Onsager's bound for 30 ions in an anisotropic harmonic trap

30 classical point ions move in three dimensions, each of charge q = 1. A pair at distance r has the energy qq′/r, and the trap gives each particle (x² + y² + 2z²)/2. Enclose the lowest energy E₀.

Bounds are rounded outwards (lower ones down, upper ones up), and the balanced spring constants down. Gaps come from the printed bounds.

Onsager's idea is to smear each charge over a ball of radius a. By Newton's theorem that can only lower the repulsions, and it adds the self-energy 3q²/(5a). The result is a charged fluid, whose energy is convex in its density, so it can't lie below the fluid's equilibrium.

The fluid. A uniform ellipsoid with charge Q = 30 cancels the trap if its semi-axes have the product 3Q/4 = 45/2 and its depolarizing factors are 1/4, 1/4 and 1/2. The semi-axes X, Y, Z = 3.44384, 3.44384, 1.89715 balance spring constants of 0.99998, 0.99998, 1.99997, just below the true ones, which keeps the bound valid. Its energy is 0.9Q² R_F(X², Y², Z²) = 810 × 0.3435341 ≈ 278.2626, with Carlson's elliptic integral.

Smearing also raises a particle's trap energy by (2/5)qa². The two costs are least at a³ = (3/4)q, when the ball has the fluid's density, and then total 0.9q²/a. So a = 0.9086, and with the unrounded a each particle costs 0.990578. Subtracting 29.7173 gives E₀ ≥ 248.545.

The best of 300 numerical descents gives 248.545 ≤ E₀ ≤ 249.192. Smearing adds 4.953 to each of its second moments Σqx², which the table compares with the fluid's.
axis | fluid's edge | farthest particle | fluid's moment | crystal's | smeared crystal's
x | 3.44 | 2.76 | 71.16 | 66.05 | 71.00
y | 3.44 | 2.76 | 71.16 | 66.05 | 71.00
z | 1.90 | 1.34 | 21.60 | 17.02 | 21.97

Overlapping balls account for 12.9% of the gap (uncertified, from unrounded values): 86 pairs within 1.82, the closest at 1.44. The rest is the smeared crystal's energy above the fluid's. Relative to the correlation energy, 29.07, by which the crystal undercuts the 278.2626 of the fluid, the gap is 2.2%. Other shapes, each at its best size, do no better:
smearing | lower bound | gap
hollow spheres | 247.06 | 7.3%
Gaussian clouds | 247.53 | 5.7%

By the virial theorem the trap holds a third of E₀, so in any ground state its energy is between 82.848 and 83.064.